Heat-bath dynamics of sequences of 4 letters with forbidden neighbours

Each site of an infinite chain holds one of a, b, c, d. There may be no string bb, cc, cd, db or dd. All allowed configurations have equal weight. At rate 1 each site is redrawn given all the others. Bound the generator's gap Δ in equilibrium.

All bounds are rounded outwards (lower ones down, upper ones up). The percentage width comes from the printed bounds, as does the percentage after “at least”, which is rounded down.

Minus the generator is H = Σhᵢ, with projectors hᵢ = 1 − (conditional average over site i). In each context, with a dot for that site, the odds of a:b:c:d are
1:1:1:1 in a·a
1:0:1:0 in a·b b·b d·a d·b
1:1:0:1 in a·c
1:1:0:0 in a·d c·a c·c c·d
1:0:1:1 in b·a
1:0:0:1 in b·c
Elsewhere its value is forced.
The moves connect all fillings of 2 or more sites, so only constants are invariant.

Path coupling gives Δ ≥ κ if a one-site difference between two copies always heals faster, by κ, than it spreads. The same update rule extends to forbidden configurations, so the copies may pass through those. The difference heals at rate 1, and spreads at the total variation by which it shifts a neighbour's law. When the site beyond is a, b, c, d, that is:
difference | left | right | worst total
a/b | 1/2, 1/3, 1/2, 0 | 1/4, 0, 1/3, 1/2 | 1
a/c | 1/4, 1/3, 0, 1/2 | 1/2, 1/2, 1/3, 0 | 1
a/d | 1/2, 2/3, 0, 1/2 | 1/2, 0, 2/3, 1/2 | 4/3
b/c | 2/3, 1/2, 1/2, 1/2 | 2/3, 1/2, 1/2, 1/2 | 4/3
b/d | 1/2, 1/2, 1/2, 1/2 | 1/3, 0, 1/2, 0 | 1
c/d | 1/3, 1/2, 0, 0 | 1/2, 1/2, 1/2, 1/2 | 1
So κ = 1 − 4/3 = −1/3, which fails.

H² is H plus anticommutators, and only nearby ones can be negative. They obey {hᵢ,hⱼ} ≥ −c(hᵢ + hⱼ), with c the largest canonical correlation below 1 between the two sites, given the rest. The leading cases, one for each nonzero value:
context | joint weights | c²
a··a | [[1,1,1,1], [1,0,1,1], [1,1,0,0], [1,0,1,0]] | 2304x³ − 976x² + 92x − 1 = 0, x = 0.292
a··b | [[1,0,1,0], [1,0,1,0], [1,0,0,0], [1,0,1,0]] | 1/8
a··c | [[1,1,0,1], [1,0,0,1], [1,1,0,0], [1,0,0,0]] | (6x − 1)(4x − 1) = 0, x = 1/4
b··b | [[1,0,1,0], [0,0,0,0], [1,0,0,0], [1,0,1,0]] | 1/6
So c ≤ 0.541: H² ≥ (1 − 2c)H has coefficient −0.082 and fails.

The transfer matrix on a, b, c, d is [[1,1,1,1], [1,0,1,1], [1,1,0,0], [1,0,1,0]]. From x⁴ − x³ − 4x² − 4x − 1 = 0 its top eigenvalue is 2.898, with left vector (1, 0.6016, 0.7434, 0.5527) and right (1, 0.7434, 0.6016, 0.5527). Unrounded, these give P(aa) = 0.157, P(ab) = 0.117, P(ac) = 0.0944, P(ad) = 0.0867, P(ba) = 0.0944, P(bc) = 0.0568, P(bd) = 0.0522, P(ca) = 0.117, P(cb) = 0.0867, P(da) = 0.0867, P(dc) = 0.0522, which add up to 1 before rounding.

Upper bounds. A test function Σₓe^(ikx)uₓ gives Δ ≤ f/S, its Dirichlet form over its variance, per site. Below, [w] is 1 where the string w occurs and 0 elsewhere. For u = [b] − [c] at k = π, f sums probability × rate × |change|² over one direction of each move that contributes: a(b→a)a 0.0541 × 1/4 × 1; a(b→a)c 0.0326 × 1/3 × 1; a(b→a)d 0.0299 × 1/2 × 1; a(c→a)a 0.0541 × 1/4 × 1; a(c→a)b 0.0402 × 1/2 × 1; a(c→b)a 0.0541 × 1/4 × 4; a(d→b)a 0.0541 × 1/4 × 1; a(d→b)c 0.0326 × 1/3 × 1; a(d→c)a 0.0541 × 1/4 × 1; b(c→a)a 0.0326 × 1/3 × 1; b(c→a)b 0.0242 × 1/2 × 1; b(d→c)a 0.0326 × 1/3 × 1; c(b→a) 0.0867 × 1/2 × 1; d(c→a) 0.0522 × 1/2 × 1. S is the Fourier sum of the covariances at all distances, and both come from unrounded values. The best few distinct bounds from each length of string, with k the best multiple of π/2 or π/3 for each u:
u | mean | covariance at distance 0, 1, … | k | S | f | Δ ≤
[b] | 0.203 | 0.162, −0.0413, 0.00709 | π | 0.2548 | 0.1206 | 0.474
[a] − [b] | 0.251 | 0.595, −0.117, 0.0236 | π | 0.879 | 0.496 | 0.565
[a] − [d] | 0.316 | 0.494, −0.116, 0.0137 | π | 0.7325 | 0.3943 | 0.539
[b] − [c] | 0 | 0.407, −0.143, 0.0277 | π | 0.7325 | 0.2683 | 0.367
[ad] | 0.0867 | 0.0792, −0.00752, 0.00281 | π | 0.09997 | 0.08839 | 0.885
[cb] | 0.0867 | 0.0792, −0.00752, 0.00281 | π | 0.09997 | 0.08669 | 0.868
Optimizing u on 2, 3, 4, 5 sites (7, 21, 61, 176 parameters, 0.2 s) gives Δ ≤ 0.332, 0.3209, 0.3206, 0.3206 at k = 13π/16.

Lower bounds. Let εₘ be the least nonzero level of m consecutive terms with the worst fixed boundary. Terms more than 1 apart commute, so their products are ≥ 0, and ‖h‖ ≤ 1. Squaring the block and adding its translates, as Knabe did, then gives Δ ≥ (mεₘ − 1)/(m − 1). Gosset and Mozgunov's weights j(m + 1 − j) on the terms give (35/32)(ε₅ − 1/7) at m = 5. A semidefinite program also finds a γ for which H² − γH splits into positive m-term pieces and positive distant products, so Δ ≥ γ.
m | largest matrix | εₘ ≥ | that boundary | Knabe | Gosset–Mozgunov | unknowns in the program | γ | seconds
2 | 11 | 0.4597 | a…a | none | none | 21 | 0.0723 | 0.08
3 | 32 | 0.3846 | a…c | 0.0769 | 0.1175 | 256 | 0.304 | 0.2
4 | 93 | 0.3457 | b…c | 0.1276 | 0.173 | 2399 | 0.3185 | 4
5 | 269 | 0.3376 | b…c | 0.172 | 0.213 | – | not run | 0.2

So 0.3185 ≤ Δ ≤ 0.3206, a width of 0.66% of the upper bound. The level ε₅ exceeds Δ by at least 5.3%.